Two-electron density-matrix bounds for ClSF with F–S–Cl at 180°, (4e, 4o)

The model geometry is Cs, with these bond lengths in Å: S–F 1.62; S–Cl 2.03. Angle: Cl–S–F 101°. From there the angle F–S–Cl is set to 180°. H is the Coulomb Hamiltonian of 4 electrons in the 4 natural orbitals of a ¹A′ CASSCF/cc-pVDZ solution, with 19 inner orbitals (14 a′, 5 a″) kept full. This finite model is defined by its integrals in double precision, and its lower bounds say nothing about the continuum.

Orbitals (Cs labels; main atomic weights):
1 (a′): σ(S–F); F 2p 72%, S 3p 13%
2 (a′): mixed; Cl 3p 54%, S 3p 20%
3 (a′): π*(S–F, S–Cl); S 3p 65%, Cl 3p 26%
4 (a′): σ*(S–F, S–Cl); S 3p 47%, F 2p 13%, non-valence 26%

The determinant Φ with occupations |2200⟩ lies at −956.2783 hartree. E is H's lowest singlet eigenvalue, in millihartree (mEh) from there, and −E will be called the correlation energy. How closely does each positivity condition bound E, and what does it forbid?

Energy bounds are rounded outwards (lower ones down, upper ones up). The gaps and percentages that follow come from the printed numbers, and are rounded up where marked ≤ and down where marked ≥.

⟨H⟩ is linear in the one- and two-electron density matrices (the moments), so its minimum under conditions that every state obeys is a lower bound, here certified in interval arithmetic. The minimizing moments are called the optimum. With annihilators a, occupations n = a†a and their total N, ⟨B†B⟩ ≥ 0 for any linear combination B of monomials aa (D), a†a† (Q) or a†a (G). For aaa (T1) or a†aa (T2), the three-electron terms cancel in ⟨B†B + BB†⟩ ≥ 0. The moments are spin-invariant, and obey the sum rules ⟨X(N − 4)⟩ = ⟨XS_z⟩ = 0 for X = 1 or a†a. So the 4 electrons form 3 singlet and 3 triplet pairs, as do the 4 holes. The 86 distinct moments fill blocks of these sizes.
operators | A′
D, Q, spin 0 | 10
D, Q, spin 1 | 6
G, spin 0 | 16
G, spin 1 | 16
T1, spin 1/2 | 20
T1, spin 3/2 | 4
T2, spin 1/2 | 64
T2, spin 3/2 | 24

H couples Φ by V = 106 mEh to a function with occupations |2020⟩ that lies Δ = 400 above it, so those two alone reach about Δ/2 − √(V² + Δ²/4) = −26. Full CI (20 ¹A′ functions) gives a state Ψ with the leading weights |2200⟩ 0.932, |2020⟩ 0.056, |0202⟩ 0.0073, |1102⟩ 0.0015, |0211⟩ 0.0012, |1111⟩ 0.0011 and occupations 1.979, 1.883, 0.116, 0.022. Ψ proves E ≤ −49.0862 and is numerically exact, so a lower bound's gap to that is its own slack. Among cheaper upper bounds, CISD (15 functions) gives −47.71 and CISDT (19 functions) gives −47.81.

In the ladder, Pauli caps each spin orbital at one electron. An eigenvalue is the least value of a condition's mean square over B with coefficients of norm 1, and the last column has those below −10⁻⁵ of the next two conditions, at each optimum.
conditions | E ≥ | gap | gap over −E | seconds | eigenvalues
D | −892 | 842.9138 | 1717% | 0.01 | Q −1.0, G −2.0
D+Pauli | −892 | 842.9138 | 1717% | 0.01 | Q −1.0, G −2.0
DQ | −66.87 | 17.7838 | 36% | 0.01 | G −0.11, T1 −0.057
DG | −50.278 | 1.1918 | 2.4% | 0.02 | Q −0.022, T1 −0.019
DQG | −49.734 | 0.6478 | 1.3% | 0.02 | T1 −0.0022, T2 −0.0037
DQG+T1 | −49.0923 | 0.0061 | 0.012% | 0.03 | T2 −0.00004
DQG+T2 | −49.0863 | 0.0001 | ≤ 0.00021% | 0.08 | –
DQG+T1+T2 | −49.0863 | 0.0001 | ≤ 0.00021% | 0.09 | –

The D+Pauli optimum violates Q, for example on orbital 1 [σ(S–F)]. For B = a†₁↑a†₁↓, B†B = (1−n₁↑)(1−n₁↓) = 1 − n₁↑ − n₁↓ + n₁↑n₁↓ has the mean 0.009 in Ψ, but −0.552 in that optimum. In all, Q closes 98% of the D+Pauli gap. Imposing this inequality alone gives E ≥ −727, or 20% of the gain from Q.

The DQ optimum violates G, for example on orbitals 1 [σ(S–F)], 2 [mixed], 3 [π*(S–F, S–Cl)] and 4 [σ*(S–F, S–Cl)]. Take B₁ = a†₃↑a₂↑, B₂ = a†₂↓a₃↓ and B₃ = a†₁↑a₄↑.
rounded mean of | Ψ | DQ
B₁†B₁ = n₂↑(1−n₃↑) = n₂↑ − n₂↑n₃↑ | 0.940 | 0.949
B₂†B₂ = (1−n₂↓)n₃↓ = n₃↓ − n₂↓n₃↓ | 0.057 | 0.050
B₃†B₃ = (1−n₁↑)n₄↑ = n₄↑ − n₁↑n₄↑ | 0.009 | 0.017
B₁†B₂ = a†₂↑a₃↑a†₂↓a₃↓ = a†₂↑a†₂↓a₃↓a₃↑ | −0.230 | −0.225
B₁†B₃ = a†₂↑a₃↑a†₁↑a₄↑ = −a†₁↑a†₂↑a₄↑a₃↑ | −0.011 | −0.126
B₂†B₃ = a†₃↓a₂↓a†₁↑a₄↑ = −a†₁↑a†₃↓a₄↑a₂↓ | 0.003 | −0.001
For B = B₁ + 2B₂ + 2B₃, the last column gives ⟨B†B⟩ = 0.949 + 4×0.050 + 4×0.017 − 4×0.225 − 4×0.126 − 8×0.001 = −0.195, against 0.264 in Ψ. In all, G closes 96% of the DQ gap. Imposing this 3×3 block alone gives E ≥ −59.83, or 41% of the gain from G.

The DG optimum violates Q, for example on orbitals 1 [σ(S–F)], 2 [mixed] and 3 [π*(S–F, S–Cl)]. Take B₁ = a†₃↑a†₃↓, B₂ = a†₂↑a†₂↓ and B₃ = a†₁↑a†₁↓.
rounded mean of | Ψ | DG
B₁†B₁ = (1−n₃↑)(1−n₃↓) = 1 − n₃↑ − n₃↓ + n₃↑n₃↓ | 0.940 | 0.938
B₂†B₂ = (1−n₂↑)(1−n₂↓) = 1 − n₂↑ − n₂↓ + n₂↑n₂↓ | 0.057 | 0.058
B₃†B₃ = (1−n₁↑)(1−n₁↓) = 1 − n₁↑ − n₁↓ + n₁↑n₁↓ | 0.009 | 0.009
B₁†B₂ = a₃↓a₃↑a†₂↑a†₂↓ = a†₂↑a†₂↓a₃↓a₃↑ | −0.230 | −0.234
B₁†B₃ = a₃↓a₃↑a†₁↑a†₁↓ = a†₁↑a†₁↓a₃↓a₃↑ | −0.012 | −0.040
B₂†B₃ = a₂↓a₂↑a†₁↑a†₁↓ = a†₁↑a†₁↓a₂↓a₂↑ | 0.003 | −0.010
For B = B₁ + 3B₂ + 3B₃, the last column gives ⟨B†B⟩ = 0.938 + 9×0.058 + 9×0.009 − 6×0.234 − 6×0.040 − 18×0.010 = −0.283, against 0.136 in Ψ. In all, Q closes 46% of the DG gap. Imposing this 3×3 block alone gives E ≥ −50.027, or 46% of the gain from Q. All of Q on these 3 orbitals gives E ≥ −49.955, or 59% of that gain.

The DQG optimum violates T1, for example on orbitals 1 [σ(S–F)], 2 [mixed], 3 [π*(S–F, S–Cl)] and 4 [σ*(S–F, S–Cl)]. Take B₁ = a₃↑a₂↓a₁↑ and B₂ = a₄↓a₂↑a₁↑ (braces are anticommutators).
rounded mean of | Ψ | DQG
{B₁†, B₁} = n₁↑n₂↓n₃↑ + (1−n₁↑)(1−n₂↓)(1−n₃↑) = 1 − n₁↑ − n₂↓ − n₃↑ + n₁↑n₂↓ + n₁↑n₃↑ + n₂↓n₃↑ | 0.0010 | 0.0004
{B₂†, B₂} = n₁↑n₂↑n₄↓ + (1−n₁↑)(1−n₂↑)(1−n₄↓) | 0.0003 | 0.0000
{B₁†, B₂} = [n₁↑ + (1−n₁↑)]a†₂↓a†₃↑a₄↓a₂↑ = a†₂↓a†₃↑a₄↓a₂↑ | 0.0004 | 0.0008
In the last column B₂ has a mean square of about zero, which by Cauchy–Schwarz leaves no room for such a cross term. For B = B₁ − B₂, ⟨B†B + BB†⟩ = 0.0004 + 0.0000 − 2×0.0008 = −0.0012, against 0.0005 in Ψ. In all, T1 closes 99.1% of the DQG gap. Imposing this 2×2 block alone gives E ≥ −49.583, or 24% of the gain from T1.

T2 closes 99.98% of the DQG gap. Its eigenvalue −0.0037 at that optimum belongs to B = 0.40 a†₂↓a₄↓a₂↑ − 0.36 a†₁↓a₃↓a₂↑ − 0.33 a†₁↑a₃↑a₂↑ + 0.28 a†₂↓a₃↑a₁↓ − 0.28 a†₄↓a₃↓a₃↑ + …

T2 closes 98% of the DQG+T1 gap. Its eigenvalue −0.00004 at that optimum belongs to B = 0.29 n₃↓a₃↑ + 0.27 a†₄↑a₃↑a₂↑ − 0.26 n₄↓a₁↑ − 0.25 n₄↑a₁↑ − 0.23 a†₃↓a₄↓a₃↑ + …

The optima's moments, here and above, are uncertified. In this selection, n with no arrow counts both spins.
rounded mean of | Ψ | DQG+T1+T2 | DQG+T1 | DQG | DQ
n₁ | 1.979 | 1.979 | 1.979 | 1.978 | 1.965
n₂ | 1.883 | 1.883 | 1.883 | 1.883 | 1.899
n₃ | 0.116 | 0.116 | 0.116 | 0.117 | 0.101
n₄ | 0.022 | 0.022 | 0.022 | 0.022 | 0.035
a†₃↑a†₃↓a₂↓a₂↑ | −0.230 | −0.230 | −0.230 | −0.230 | −0.225
a†₄↑a†₄↓a₁↓a₁↑ | −0.088 | −0.088 | −0.088 | −0.092 | −0.133
a†₄↑a†₄↓a₂↓a₂↑ | −0.014 | −0.014 | −0.015 | −0.026 | −0.031

So −49.0863 ≤ E ≤ −49.0862. CISD provably holds at least 47.71/49.734 ≥ 95.9% of the correlation energy by DQG, and 47.71/49.0863 ≥ 97.1% by DQG+T1+T2.